Ising three-leg ladder, with J₁, J₂, J₃, J₄, J₅, J₆ and h

Each cell of an infinite three-leg ladder has spins a, b and c, each ±1. A prime marks a spin of the previous cell. The energy is the sum over cells of w = J₁(ab + bc) + J₂(aa′ + cc′) + J₃bb′ + J₄(ab′ + bc′) + J₅ac + J₆(ac′ + ca′) − h(a + b + c). Bound the least energy per cell, E₀, over all sequences, for (J₁, J₂, J₃, J₄, J₅, J₆, h) = (3, 2, 1, 3, 2, 2, 3), (1, 3, 2, 1, 1, 2, 2) and (3, 2, 2, 5, 3, 2, 7).

A sequence is a walk v → v′ on 8 states, the last cell, and w(x) is the cost of appending x. For any function u, u(v′) − u(v) telescopes, so E₀ ≥ min [w + u(v′) − u(v)] over all steps. Any cycle's mean cost is an upper bound, and the best u reaches the minimum mean cycle.

For (3, 2, 1, 3, 2, 2, 3), no step is cheaper than appending +++ to −−−, so E₀ ≥ 6 − 4 − 1 − 6 + 2 − 4 − 9 = −16. Howard's policy iteration chooses one step p from each state, at first the cheapest. It keeps the best cycle, reroutes the states that miss it, and solves u(v) = w − (cycle mean) + u(v′) along p. The next round takes the steps of least w + u(v′). The table gives each round's p, after rerouting, and its u.

v | w(+++) | w(++−) | w(+−+) | w(+−−) | w(−++) | w(−+−) | w(−−+) | w(−−−) | p₁ | u₁ | p₂ | u₂ | p₃ | u₃
+++ | 14 | 2 | 0 | 0 | −4 | −8 | −6 | 2 | −+− | 0 | −+− | 6/5 | −+− | 4/5
++− | 0 | −4 | −2 | 6 | −10 | −6 | 0 | 16 | −++ | 0 | −++ | 0 | −++ | 0
+−+ | 6 | −6 | −4 | −4 | 0 | −4 | 2 | 10 | ++− | 2 | +−− | 8/5 | +−− | 8/5
+−− | −8 | −12 | −6 | 2 | −6 | −2 | 8 | 24 | ++− | −4 | ++− | −16/5 | ++− | −16/5
−++ | 6 | 2 | −8 | 0 | −4 | 0 | −6 | 10 | +−+ | 2 | −−+ | 6/5 | −−+ | 6/5
−+− | −8 | −4 | −10 | 6 | −10 | 2 | 0 | 24 | +−+ | 0 | +−+ | 2/5 | −++ | 0
−−+ | −2 | −6 | −12 | −4 | 0 | 4 | 2 | 18 | +−+ | −2 | +−+ | −8/5 | +−+ | −8/5
−−− | −16 | −12 | −14 | 2 | −6 | 6 | 8 | 32 | +++ | −8 | +++ | −6 | +++ | −32/5

Gaps are relative to the full range of the energy per cell, from the minimum to the maximum mean cycle, 204/5.
Round 1: repeating (−++ +−+ ++−) gives E₀ ≤ −8. A worst step, +−+ → +−−, gives E₀ ≥ −4 − 4 − 2 = −10, a gap of 4.9%.
Round 2: repeating (−++ −−+ +−+ +−− ++−) gives E₀ ≤ −44/5. The worst step, −+− → −++, gives E₀ ≥ −10 + 6/5 − 2/5 = −46/5, a gap of 0.98%.
Round 3: repeating (−++ −−+ +−+ +−− ++−) gives E₀ ≤ −44/5. Take u = u₃. Then no excess Δ = w + u(v′) − u(v) + 44/5 is negative:

v | u | Δ(+++) | Δ(++−) | Δ(+−+) | Δ(+−−) | Δ(−++) | Δ(−+−) | Δ(−−+) | Δ(−−−)
+++ | 4/5 | 114/5 | 10 | 48/5 | 24/5 | 26/5 | 0 | 2/5 | 18/5
++− | 0 | 48/5 | 24/5 | 42/5 | 58/5 | 0 | 14/5 | 36/5 | 92/5
+−+ | 8/5 | 14 | 6/5 | 24/5 | 0 | 42/5 | 16/5 | 38/5 | 54/5
+−− | −16/5 | 24/5 | 0 | 38/5 | 54/5 | 36/5 | 10 | 92/5 | 148/5
−++ | 6/5 | 72/5 | 48/5 | 6/5 | 22/5 | 24/5 | 38/5 | 0 | 56/5
−+− | 0 | 8/5 | 24/5 | 2/5 | 58/5 | 0 | 54/5 | 36/5 | 132/5
−−+ | −8/5 | 46/5 | 22/5 | 0 | 16/5 | 58/5 | 72/5 | 54/5 | 22
−−− | −32/5 | 0 | 16/5 | 14/5 | 14 | 52/5 | 106/5 | 108/5 | 204/5

Δ vanishes along +−− → ++− → −++ → −−+ → +−+ → +−−, which repeats (++− −++ −−+ +−+ +−−), so E₀ = (2J₂ + J₃ − 2J₁ − 10J₄ − 3J₅ − 2J₆ − h)/5 = −44/5. No other cycle ties. A cheapest fault, …(++− −++ −−+ +−+ +−−) ++− −++ +−+ +−− (++− −++ −−+ +−+ +−−)…, pays 6/5 on −++ → +−+. Now vary h ≥ 0 alone. As E₀ is concave, certificates at the crossings and limits (not shown) prove the whole table.

a ground state | E₀ | range
(++− −+− −++ −−+ +−+ +−−) | −25/3 | 0 ≤ h ≤ 2/3
(++− −++ −−+ +−+ +−−) | (−41 − h)/5 | 2/3 ≤ h ≤ 4
(+++ −+−) | −5 − h | 4 ≤ h ≤ 10
(+++ −++ +−+ ++−) | −3h/2 | 10 ≤ h ≤ 14
(+++ ++−) | 7 − 2h | 14 ≤ h ≤ 16
(+++) | 23 − 3h | h ≥ 16

For (1, 3, 2, 1, 1, 2, 2), no step is cheaper than appending +++ to −−−, so E₀ ≥ 2 − 6 − 2 − 2 + 1 − 4 − 6 = −17.

v | w(+++) | w(++−) | w(+−+) | w(+−−) | w(−++) | w(−+−) | w(−−+) | w(−−−) | p₁ | u₁ | p₂ | u₂
+++ | 11 | 1 | 5 | −1 | −1 | −7 | −3 | −5 | −+− | 2 | −+− | 2
++− | −1 | 1 | −3 | 3 | −5 | 1 | −3 | 7 | −++ | 12 | +−+ | 8
+−+ | 5 | −5 | 7 | 1 | −3 | −9 | 3 | 1 | −+− | 0 | −+− | 0
+−− | −7 | −5 | −1 | 5 | −7 | −1 | 3 | 13 | +++ | 6 | +++ | 6
−++ | 1 | −1 | −5 | −3 | 1 | 3 | −1 | 5 | +−+ | 6 | +−+ | 6
−+− | −11 | −1 | −13 | 1 | −3 | 11 | −1 | 17 | +−+ | −2 | +−+ | −2
−−+ | −5 | −7 | −3 | −1 | −1 | 1 | 5 | 11 | ++− | 16 | +++ | 8
−−− | −17 | −7 | −11 | 3 | −5 | 9 | 5 | 23 | +++ | −4 | +++ | −4

Gaps are relative to the full range, 34.
Round 1: repeating (−+− +−+) gives E₀ ≤ −11. A worst step, −−+ → +++, gives E₀ ≥ −5 + 2 − 16 = −19, a gap of 24%.
Round 2: repeating (−+− +−+) gives E₀ ≤ −11. Take u = u₂. Then no excess Δ = w + u(v′) − u(v) + 11 is negative:

v | u | Δ(+++) | Δ(++−) | Δ(+−+) | Δ(+−−) | Δ(−++) | Δ(−+−) | Δ(−−+) | Δ(−−−)
+++ | 2 | 22 | 18 | 14 | 14 | 14 | 0 | 14 | 0
++− | 8 | 4 | 12 | 0 | 12 | 4 | 2 | 8 | 6
+−+ | 0 | 18 | 14 | 18 | 18 | 14 | 0 | 22 | 8
+−− | 6 | 0 | 8 | 4 | 16 | 4 | 2 | 16 | 14
−++ | 6 | 8 | 12 | 0 | 8 | 12 | 6 | 12 | 6
−+− | −2 | 4 | 20 | 0 | 20 | 16 | 22 | 20 | 26
−−+ | 8 | 0 | 4 | 0 | 8 | 8 | 2 | 16 | 10
−−− | −4 | 0 | 16 | 4 | 24 | 16 | 22 | 28 | 34

Δ vanishes along −−− → +++ → −−−, which repeats (+++ −−−), so E₀ = 2J₁ − 2J₂ − J₃ − 2J₄ + J₅ − 2J₆ = −11. The only other such cycle, (+−+ −+−), shares no state with it, so there is no residual entropy. Now vary h ≥ 0 alone.

a ground state | E₀ | range
(+++ −−−) | −11 | 0 ≤ h ≤ 4
(+++ −+−) | −7 − h | 4 ≤ h ≤ 11
(+++ ++−) | 4 − 2h | 11 ≤ h ≤ 13
(+++) | 17 − 3h | h ≥ 13

For (3, 2, 2, 5, 3, 2, 7), no step is cheaper than appending +++ to −−−, so E₀ ≥ 6 − 4 − 2 − 10 + 3 − 4 − 21 = −32.

v | w(+++) | w(++−) | w(+−+) | w(+−−) | w(−++) | w(−+−) | w(−−+) | w(−−−) | p₁ | u₁ | p₂ | u₂
+++ | 8 | 2 | −4 | 2 | −8 | −2 | −8 | 10 | −++ | 10 | −−+ | 4
++− | −10 | −8 | −2 | 12 | −18 | −4 | 2 | 28 | −++ | 0 | −++ | 0
+−+ | −6 | −12 | −10 | −4 | −2 | 4 | 6 | 24 | ++− | 2 | ++− | 2
+−− | −24 | −22 | −8 | 6 | −12 | 2 | 16 | 42 | +++ | 0 | ++− | −8
−++ | 0 | 2 | −12 | 2 | −8 | 6 | −8 | 18 | +−+ | 4 | +−+ | 4
−+− | −18 | −8 | −10 | 12 | −18 | 4 | 2 | 36 | +++ | 6 | −++ | 0
−−+ | −14 | −12 | −18 | −4 | −2 | 12 | 6 | 32 | +−+ | −2 | +−+ | −2
−−− | −32 | −22 | −16 | 6 | −12 | 10 | 16 | 50 | +++ | −8 | +++ | −14

Gaps are relative to the full range, 64.
Round 1: repeating (−++ +−+ ++−) gives E₀ ≤ −14. The worst step, +−− → ++−, gives E₀ ≥ −22, a gap of 13%.
Round 2: repeating (−++ +−+ ++−) gives E₀ ≤ −14. Take u = u₂. Then no excess Δ = w + u(v′) − u(v) + 14 is negative:

v | u | Δ(+++) | Δ(++−) | Δ(+−+) | Δ(+−−) | Δ(−++) | Δ(−+−) | Δ(−−+) | Δ(−−−)
+++ | 4 | 22 | 12 | 8 | 4 | 6 | 8 | 0 | 6
++− | 0 | 8 | 6 | 14 | 18 | 0 | 10 | 14 | 28
+−+ | 2 | 10 | 0 | 4 | 0 | 14 | 16 | 16 | 22
+−− | −8 | 2 | 0 | 16 | 20 | 14 | 24 | 36 | 50
−++ | 4 | 14 | 12 | 0 | 4 | 6 | 16 | 0 | 14
−+− | 0 | 0 | 6 | 6 | 18 | 0 | 18 | 14 | 36
−−+ | −2 | 6 | 4 | 0 | 4 | 18 | 28 | 20 | 34
−−− | −14 | 0 | 6 | 14 | 26 | 20 | 38 | 42 | 64

Δ vanishes along +−+ → ++− → −++ → +−+, which repeats (++− −++ +−+), so E₀ = (2J₆ − 2J₁ − 2J₂ − J₃ − 2J₄ − J₅ − 3h)/3 = −14. Other cycles, such as (++− −++ +−+ +−−) and (++− −++ −−+ +−+), have no excess either. In all, 7 steps on 5 states lie on such cycles. The largest eigenvalue of their adjacency matrix is the root 1.4253 of x⁵ − x² − 2x − 1, whose logarithm, 0.354, is the residual entropy per cell. Now vary h ≥ 0 alone.

a ground state | E₀ | range
(++− −++ −−+ +−−) | −13 | 0 ≤ h ≤ 2
(++− −++ −−+ +−+ +−−) | (−63 − h)/5 | 2 ≤ h ≤ 7
(++− −++ +−+) | −7 − h | 7 ≤ h ≤ 14
(+++ −++ +−+ ++−) | −3h/2 | 14 ≤ h ≤ 18
(+++ +−+) | 9 − 2h | 18 ≤ h ≤ 20
(+++) | 29 − 3h | h ≥ 20